Bound states of a waveguide link with two leads

↑ · · · ·
A B · · ↑
C D E F G

The lettered columns are 1, 1, 2, 1 and 2 wide, and the rows, from the top, 1 and 2 high. Each arrow continues its row or column to infinity. With hard walls, bound the eigenvalues λₙ of −∇² below the continuum.

Bounds are rounded outwards (lower ones down, upper ones up). Gaps and binding energies come from the printed numbers.

The leads are 1 and 2 wide, so the continuum's edge is π²/4 = 2.467401. Cutting off the leads and separating these pieces, with Neumann conditions on all sides that aren't entirely wall, can only lower any level that lies below the edge:

piece | size | hard on | levels/π²
AB | 2×1 | left, right | too high: (1/2)² + 0 = 1/4
CD | 2×2 | left, bottom | (1/4)² + (1/4)² = 1/8; too high: (1/4)² + (3/4)² = 5/8
EF | 3×2 | bottom, top | too high: 0 + (1/2)² = 1/4
G | 2×2 | right, bottom | (1/4)² + (1/4)² = 1/8; too high: (1/4)² + (3/4)² = 5/8

With two values below 1/4, at most two levels lie there. Hard walls around CDEFG give 53/196, too high to show binding.

Cut each lead off. A hard wall at the cut raises the levels. A Robin wall with the coefficient κ = √(t − ε), where t is that lead's threshold, can only lower any level that lies below the energy ε. With ε at the edge, finite elements (Lehmann–Goerisch from below, Ritz from above) bracket the count:

lead kept, in widths | Robin levels ≥ | hard levels ≤ | count | time
0 | 2.054, 2.478 | 2.434, 2.959 | 1 | 0.2 s
1/2 | 2.213, 2.481 | 2.361, 2.598 | 1 | 0.3 s
3/2 | 2.264, 2.479 | 2.290, 2.509 | 1 | 0.4 s

Putting ε at the level gives the lower bound below, and trial tails that decay at the rate κ give the upper one. Binding is the edge minus the upper bound.

n | widest lead's κ | lower | upper | binding/edge | gap/binding
1 | 0.4372 | 2.27605 | 2.27613 | 7.75% | 0.042%

So exactly one level lies below the edge. The maps give the trial probabilities in percent (uncertified).

n = 1, with 22% in the leads:
<1  1  ·  ·  ·
 2  6 15 15 39